Ground-state bootstrap of two planar rotors with nematic coupling

The angles φⱼ have period 2π, and nⱼ = −i ∂/∂φⱼ has no cut-off. H = 0.5n₁² + n₂² + V, with
  V = 4 cos 2φ₁ + cos(φ₁ − φ₂) + 4 cos 2φ₂ − cos 3φ₁ − 2 cos(2φ₁ − 2φ₂).
Bound the ground energy E₀ on both sides.

Bounds are rounded outwards (lower ones down, upper ones up). Gaps and growth factors come from the printed numbers.

The ground state is invariant under (φ₁, φ₂) → (−φ₁, −φ₂). For an angle θ, write i[H, θ] = 2κm with [θ, m] = i, and V′ = i[m, V]. The stationarity of m sin tθ is the recursion 2κt⟨m cos tθ m⟩ = ⟨V′ sin tθ⟩ − ½κt³⟨cos tθ⟩. For instance, at t = 1:
  θ = 3φ₁: κ = 4.5, m = (1/3)n₁, V′ = (−8 sin 2φ₁ − sin(φ₁ − φ₂) + 3 sin 3φ₁ + 4 sin(2φ₁ − 2φ₂))/3
    ⟨m cos θ m⟩ = (6 − 16⟨cos φ₁⟩ − 27⟨cos 3φ₁⟩ − 2⟨cos(2φ₁ + φ₂)⟩ + 8⟨cos(φ₁ + 2φ₂)⟩ + 16⟨cos 5φ₁⟩ + 2⟨cos(4φ₁ − φ₂)⟩ − 6⟨cos 6φ₁⟩ − 8⟨cos(5φ₁ − 2φ₂)⟩)/108
  θ = 2φ₁: κ = 2, m = 0.5n₁, V′ = −4 sin 2φ₁ − 0.5 sin(φ₁ − φ₂) + 1.5 sin 3φ₁ + 2 sin(2φ₁ − 2φ₂)
    ⟨m cos θ m⟩ = (−8 + 3⟨cos φ₁⟩ − 4⟨cos 2φ₁⟩ − ⟨cos(φ₁ + φ₂)⟩ + 4⟨cos 2φ₂⟩ + 8⟨cos 4φ₁⟩ + ⟨cos(3φ₁ − φ₂)⟩ − 3⟨cos 5φ₁⟩ − 4⟨cos(4φ₁ − 2φ₂)⟩)/16
  θ = 2φ₁ − 2φ₂: κ = 6, m = (n₁ − 2n₂)/6, V′ = (−8 sin 2φ₁ − 3 sin(φ₁ − φ₂) + 16 sin 2φ₂ + 3 sin 3φ₁ + 12 sin(2φ₁ − 2φ₂))/6
    ⟨m cos θ m⟩ = (12 − 16⟨cos 2φ₁⟩ − 3⟨cos(φ₁ − φ₂)⟩ − 8⟨cos 2φ₂⟩ + 3⟨cos(φ₁ + 2φ₂)⟩ − 36⟨cos(2φ₁ − 2φ₂)⟩ + 8⟨cos(4φ₁ − 2φ₂)⟩ + 3⟨cos(3φ₁ − 3φ₂)⟩ + 16⟨cos(2φ₁ − 4φ₂)⟩ − 3⟨cos(5φ₁ − 2φ₂)⟩ − 12⟨cos(4φ₁ − 4φ₂)⟩)/144

For a real periodic F, H is the local energy ε = (H exp F)/exp F plus a positive form in the operators ∂ⱼ − ∂ⱼF. Take
  F = −0.84 cos 2φ₁ − 0.66 cos(φ₁ − φ₂) − 0.54 cos 2φ₂ + 0.13 cos 3φ₁ + 0.03 cos(2φ₁ − 2φ₂)
  ∂₁F = 1.68 sin 2φ₁ + 0.66 sin(φ₁ − φ₂) − 0.39 sin 3φ₁ − 0.06 sin(2φ₁ − 2φ₂)
  ∂₂F = −0.66 sin(φ₁ − φ₂) + 1.08 sin 2φ₂ + 0.06 sin(2φ₁ − 2φ₂)
  ε = −1.656225 + 0.3276 cos φ₁ + 2.3848 cos 2φ₁ − 1.2672 cos(φ₁ + φ₂) + 0.0694 cos(φ₁ − φ₂) + 1.8904 cos 2φ₂ − 0.415 cos 3φ₁ + 0.1287 cos(2φ₁ + φ₂) − 0.0117 cos(φ₁ + 2φ₂) + 0.7056 cos 4φ₁ + 0.5544 cos(3φ₁ − φ₂) − 1.4933 cos(2φ₁ − 2φ₂) + 0.7128 cos(φ₁ − 3φ₂) + 0.5832 cos 4φ₂ − 0.3276 cos 5φ₁ − 0.1287 cos(4φ₁ − φ₂) + 0.038025 cos 6φ₁ − 0.0504 cos(4φ₁ − 2φ₂) − 0.0594 cos(3φ₁ − 3φ₂) − 0.0648 cos(2φ₁ − 4φ₂) + 0.0117 cos(5φ₁ − 2φ₂) + 0.0027 cos(4φ₁ − 4φ₂)
A sum of squares proves ε ≥ −6.31, so E₀ ≥ −6.31.

At level L, an operator O combines products of up to L of V's exponentials, and of up to L − 1 with one nⱼ. Every state has ⟨O†O⟩ ≥ 0, and the ground state is stationary and has ⟨O†[H, O]⟩ ≥ 0 too. The least and greatest ⟨H⟩ that they allow bound E₀, by exactly checked semidefinite duals. The gap is from the lower bound to the best trial energy, relative to the zero-point energy, E₀ − min V ≈ 5.56.

L | operators | lower, from ⟨O†O⟩ alone | lower | upper | gap | seconds
1 | 13 | −6.75 | −6.61 | none | 0.17 | 0.1
2 | 71 | −5.6449 | −5.6408 | −3.33 | 4.5×10⁻⁴ | 7

Trial states give E₀ ≤ −5.576 (a product state) and E₀ ≤ −5.6383 (all |nⱼ| ≤ 15). With constraints left out at level 2:

restriction | lower | distance from the best trial energy grows by
⟨O†[H, O]⟩ ≥ 0 only at level 1, stationarity kept | −5.6441 | ×2.3
no product of two exponentials | −5.739 | ×40
no new operator uses 3φ₁ | −5.663 | ×9.9
no new operator uses 2φ₁ − 2φ₂ | −5.6432 | ×2.0
no new operator uses 2φ₂ | −5.6469 | ×3.4

The constraints bound other means too. The last two columns are uncertified.

mean of | certified at level 2, with ⟨H⟩ ≤ the trial energy | an optimum of ⟨O†O⟩ ≥ 0 at level 1 | product state
cos(2φ₁ − 2φ₂) | [0.5986, 0.6011] | 0.63 | 0.56
cos(φ₁ − φ₂) | [−0.8788, −0.8706] | −0.76 | −0.86
cos 3φ₁ | [0.1838, 0.1857] | 0.67 | 0.19
cos 2φ₁ | [−0.7728, −0.7709] | −0.81 | −0.78
cos 2φ₂ | [−0.6976, −0.6945] | −0.72 | −0.70
n₁² | [2.152, 2.171] | 1.91 | 2.19
n₁n₂ | [−0.2805, −0.2726] | −0.21 | 0 within 10⁻⁴
n₂² | [1.404, 1.424] | 1.09 | 1.42

Second-order perturbation theory gives −6.78, which is provably too low. The harmonic approximation min V + ½Σω, with min V ≈ −11.197 and ω ≈ 4.69, 7.44, gives −5.132, which is provably too high.